Hydrogen in a spherical cavity with a Robin wall: Temple and Lehmann bounds

In atomic units, H = −½∇² − 1/r acts in the 3D continuum region r < 3, with ∂ψ/∂r = −ψ at r = 3. Enclose E, the second level with ℓ = 1. Levels are counted within that sector.

Bounds, including intermediate ones, are rounded outwards (lower ones down, upper ones up). Gaps and percentages come from the printed numbers.

If E < ρ ≤ E₃, the third level, then (H − E)(H − ρ) ≥ 0. That gives Temple's E ≥ ⟨H⟩ − variance/(ρ − ⟨H⟩) whenever ⟨H⟩ < ρ. A polynomial with two nodes whose local energy Hψ/ψ is proved to exceed 4.19 shows that E₃ does too. Rounding down, take ρ = 4.1.

Put r = 3x and write the radial function as r f(x). On 0 < x < 1,
  Hf = [−x f″ − 4f′ − 6f]/(18x).
The measure is x⁴ dx, and f needs f′(1) = −4f(1). The first three basis functions are
  f₁ = 5 − 4x,  Hf₁ = −(7/9)/x + 4/3
  f₂ = 6x − 5x²,  Hf₂ = −(4/3)/x + 7/9 + (5/3)x
  f₃ = 7x² − 6x³,  Hf₃ = −35/9 + (11/3)x + 2x²
i, j | ⟨fᵢ, fⱼ⟩ | ⟨fᵢ, Hfⱼ⟩ | ⟨Hfᵢ, Hfⱼ⟩
1, 1 | 13/21 | 17/180 | 47/1215
1, 2 | 1/2 | 181/1890 | 37/540
2, 2 | 53/126 | 101/840 | 383/2835
1, 3 | 5/12 | 5/54 | 967/11340
2, 3 | 13/36 | 65/504 | 1997/11340
3, 3 | 157/495 | 53/360 | 281/1134

The 2×2 secular equation 11880ε² − 21024ε + 2497 = 0 has roots 0.12804 and 1.6417 (rounded up), so E ≤ 1.6417. Lehmann's vector, which maximizes the Temple bound, is near
  f = 7f₁ − 9f₂ = 35 − 82x + 45x²,
  Hf = (59/9)/x + 7/3 − 15x,
with ⟨H⟩ = 5797/3540 ≈ 1.63757 and variance 0.31175. Subtracting 0.31175/2.4624 ≈ 0.12660 gives E ≥ 1.510.
The 3×3 secular equation 13860ε³ − 85113ε² + 108196ε − 12474 = 0 has roots 0.12789, 1.5917 and 4.4214 (rounded up), so E ≤ 1.5917. Lehmann's vector is near
  f = 7f₁ − 13f₂ + 5f₃ = 35 − 106x + 100x² − 30x³,
  Hf = (107/9)/x − 182/9 − (10/3)x + 10x²,
with ⟨H⟩ = 38027/23790 ≈ 1.5984 and variance 0.11424. Subtracting 0.11424/2.5016 ≈ 0.0457 gives E ≥ 1.5527.

More polynomials close the gap, which is given relative to Δ = E₃ − E ≈ 2.61:
functions | Ritz upper | Temple with Ritz's vector | Lehmann lower | gap/Δ | seconds
2 | 1.65 | 1.51 | 1.51 | 0.054 | 0.002
3 | 1.592 | 1.552 | 1.553 | 0.015 | 0.003
4 | 1.5801 | 1.5766 | 1.5788 | 5.0e-4 | 0.004
5 | 1.57953 | 1.57930 | 1.57938 | 5.7e-5 | 0.004
7 | 1.57950224 | 1.57950199 | 1.57950206 | 6.9e-8 | 0.008

At ρ = 4.1, raising the lower bound from 1.553 to 1.57950206 closes 68% of the 3-function gap.

Local-energy bounds on the lowest level at four values of ℓ:
ℓ | lower | upper
0 | −0.5001 | −0.4999
1 | 0.1278 | 0.1279
2 | 0.6652 | 0.6653
3 | 1.2928 | 1.2929
So E lies above the lowest levels of ℓ = 0, 1, 2 and 3.